Effective mass along ∇x from the ground state's density, in a square lattice with plane group p4

In the infinite continuum, H = −∇² + (∇²√ρ)/√ρ has ground state √ρ, where

ρ = 1 − 0.15 C₁ − 0.6 C₂ + 0.3 C₃ + 0.25 C₄
C₁ = cos x + cos y
C₂ = cos x cos y
C₃ = cos 2x + cos 2y
C₄ = cos(2x − y) + cos(x + 2y)

For small k along ∇x the lowest band is φ|k|². Bound φ = m/m*, which is also a mean-field condensate's superfluid fraction at this density.

Bounds are rounded outwards (lower ones down, upper ones up). Percentages come from the printed numbers.

For periodic u, the state √ρ exp(iκ(x + u)) has energy κ²J, where J = ⟨ρ|∇(x + u)|²⟩ is a mean over the cell. The best u is exact to order κ², so φ = min J. Subdividing the cell proves 0.12 ≤ ρ ≤ 2.21, so φ ≥ 0.12. By Cauchy–Schwarz, any conserved current also gives a lower bound. A uniform one gives φ ≥ 1/⟨1/ρ⟩ ≥ 0.69, and straight streamlines (Leggett) the mean of each line's harmonic mean, φ ≥ 0.79. At fixed x, ρ averages to 1 − 0.15 cos x + 0.3 cos 2x, so the best u(x) gives the harmonic mean of that, φ ≤ 0.95.

Any u has a residual r = ∇·ρ∇(x + u), and correcting it would lower J by exactly ⟨r (−∇·ρ∇)⁻¹ r⟩. Replacing ρ there by its extremes puts the minimum between J − R/0.12 and J − R/2.21, where R = ⟨r (−∇²)⁻¹ r⟩. These 25 waves are needed, with −∇²f = tf:

wave | t | mean square
f₁ = sin x | 1 | 1/2
f₂ = sin(x + y) | 2 | 1/2
f₃ = sin(x − y) | 2 | 1/2
f₄ = sin 2x | 4 | 1/2
f₅ = sin(2x − y) | 5 | 1/2
f₆ = sin(x + 2y) | 5 | 1/2
f₇ = sin y | 1 | 1/2
f₈ = sin 2y | 4 | 1/2
f₉ = sin(2x + y) | 5 | 1/2
f₁₀ = sin(x − 2y) | 5 | 1/2
f₁₁ = sin(2x + 2y) | 8 | 1/2
f₁₂ = sin(2x − 2y) | 8 | 1/2
f₁₃ = sin 3x | 9 | 1/2
f₁₄ = sin 3y | 9 | 1/2
f₁₅ = sin(3x + y) | 10 | 1/2
f₁₆ = sin(3x − y) | 10 | 1/2
f₁₇ = sin(x + 3y) | 10 | 1/2
f₁₈ = sin(x − 3y) | 10 | 1/2
f₁₉ = sin(3x + 2y) | 13 | 1/2
f₂₀ = sin(3x − 2y) | 13 | 1/2
f₂₁ = sin(2x + 3y) | 13 | 1/2
f₂₂ = sin(2x − 3y) | 13 | 1/2
f₂₃ = sin 4x | 16 | 1/2
f₂₄ = sin(4x − y) | 17 | 1/2
f₂₅ = sin(4x − 2y) | 20 | 1/2

∇x·∇C₁ = −f₁, ∇x·∇C₂ = −0.5 f₂ − 0.5 f₃, ∇x·∇C₃ = −2 f₄ and ∇x·∇C₄ = −2 f₅ − f₆. So u = 0 has r = 0.15 f₁ + 0.3 f₂ + 0.3 f₃ − 0.6 f₄ − 0.5 f₅ − 0.25 f₆ and R = 0.15²×(1/2)/1 + 0.3²×(1/2)/2 + 0.3²×(1/2)/2 + 0.6²×(1/2)/4 + 0.5²×(1/2)/5 + 0.25²×(1/2)/5 ≈ 0.1325, giving −0.11 ≤ φ ≤ 0.95, which gains nothing from below. Next vary u in f₂, f₃, f₄ and f₅.

−∇·(C₁∇f₂) = (1/2) f₁ + (3/2) f₆ + (1/2) f₇ + (3/2) f₉
−∇·(C₂∇f₂) = (1/2) f₄ + (1/2) f₈ + f₁₁
−∇·(C₃∇f₂) = 2 f₁₅ + 2 f₁₇
−∇·(C₄∇f₂) = (1/2) f₇ − (1/2) f₁₀ + (3/2) f₁₃ + (5/2) f₂₁
−∇·(C₁∇f₃) = (1/2) f₁ + (3/2) f₅ − (1/2) f₇ + (3/2) f₁₀
−∇·(C₂∇f₃) = (1/2) f₄ − (1/2) f₈ + f₁₂
−∇·(C₃∇f₃) = 2 f₁₆ + 2 f₁₈
−∇·(C₄∇f₃) = (1/2) f₁ + (1/2) f₉ − (3/2) f₁₄ + (5/2) f₂₀
−∇·(C₁∇f₄) = f₁ + 2 f₅ + 2 f₉ + 3 f₁₃
−∇·(C₂∇f₄) = (1/2) f₂ + (1/2) f₃ + (3/2) f₁₅ + (3/2) f₁₆
−∇·(C₃∇f₄) = 2 f₁₁ + 2 f₁₂ + 4 f₂₃
−∇·(C₄∇f₄) = f₁₀ + 3 f₁₉ + 4 f₂₄
−∇·(C₁∇f₅) = (3/2) f₃ + 2 f₄ + 3 f₁₂ + (7/2) f₁₆
−∇·(C₂∇f₅) = (1/2) f₁ + f₁₀ + (3/2) f₁₃ + 2 f₂₀
−∇·(C₃∇f₅) = −(1/2) f₇ + (3/2) f₉ + (7/2) f₂₂ + (9/2) f₂₄
−∇·(C₄∇f₅) = (5/2) f₁₅ + (5/2) f₁₈ + 5 f₂₅

With coefficients c₂, c₃, c₄ and c₅, J = 1 − 0.3 c₂ − 0.3 c₃ + 0.6 c₄ + 0.5 c₅ + c₂² − 0.3 c₂c₄ + c₃² − 0.3 c₃c₄ − 0.225 c₃c₅ + 2 c₄² − 0.3 c₄c₅ + 2.5 c₅². Near its minimum, u = 0.13 f₂ + 0.12 f₃ − 0.14 f₄ − 0.1 f₅ has J ≈ 0.896 and
r = 0.10275 f₁ − 0.002 f₂ − 0.0045 f₃ + 0.005 f₄ − 0.015 f₅ − 0.22075 f₆ − 0.0305 f₇ + 0.003 f₈ + 0.01725 f₉ + 0.01825 f₁₀ + 0.162 f₁₁ + 0.111 f₁₂ − 0.20175 f₁₃ + 0.045 f₁₄ − 0.1415 f₁₅ − 0.2505 f₁₆ − 0.078 f₁₇ − 0.0095 f₁₈ + 0.105 f₁₉ − 0.195 f₂₀ − 0.08125 f₂₁ + 0.105 f₂₂ + 0.168 f₂₃ + 0.275 f₂₄ + 0.125 f₂₅.
Then R ≈ 0.0260 (its largest parts being 20% from f₁, 19% from f₆ and 12% from f₁₆), so 0.67 ≤ φ ≤ 0.89. The best u has the symmetry of ∇x·∇ρ, and all such waves up to a cutoff give:

symmetrized waves in u | J ≤ | φ ≥ | φ ≤ | width/(1 − φ) | time
10 with t ≤ 5 | 0.89 | 0.74 | 0.88 | 103% | 9 ms
22 with t ≤ 13 | 0.870 | 0.842 | 0.868 | 19% | 1 ms
50 with t ≤ 32 | 0.8645 | 0.8602 | 0.8643 | 3.0% | 2 ms
112 with t ≤ 72 | 0.86372 | 0.86326 | 0.86369 | 0.32% | 2 ms
248 with t ≤ 157 | 0.863607 | 0.863585 | 0.863606 | 0.015% | 9 ms
422 with t ≤ 265 | 0.8636020 | 0.8636006 | 0.8636020 | 0.0010% | 16 ms

So 1.1579408 ≤ m*/m ≤ 1.1579427. Second order in ρ − 1 gives 1 − 0.1325, which is provably too high, by about 2.9% of 1 − φ.

Changing the modulation gives:

ρ | second order | certified φ
1 − 0.075 C₁ − 0.3 C₂ + 0.15 C₃ + 0.125 C₄ | 0.967 | [0.968, 0.969]
1 + 0.075 C₁ + 0.3 C₂ − 0.15 C₃ − 0.125 C₄ | 0.967 | [0.961, 0.962]
1 − 0.6 C₂ + 0.3 C₃ + 0.25 C₄ | 0.879 | [0.873, 0.874]
1 − 0.15 C₁ + 0.3 C₃ + 0.25 C₄ | 0.913 | [0.898, 0.899]
1 − 0.15 C₁ − 0.6 C₂ + 0.25 C₄ | 0.913 | [0.913, 0.914]
1 − 0.15 C₁ − 0.6 C₂ + 0.3 C₃ | 0.899 | [0.902, 0.903]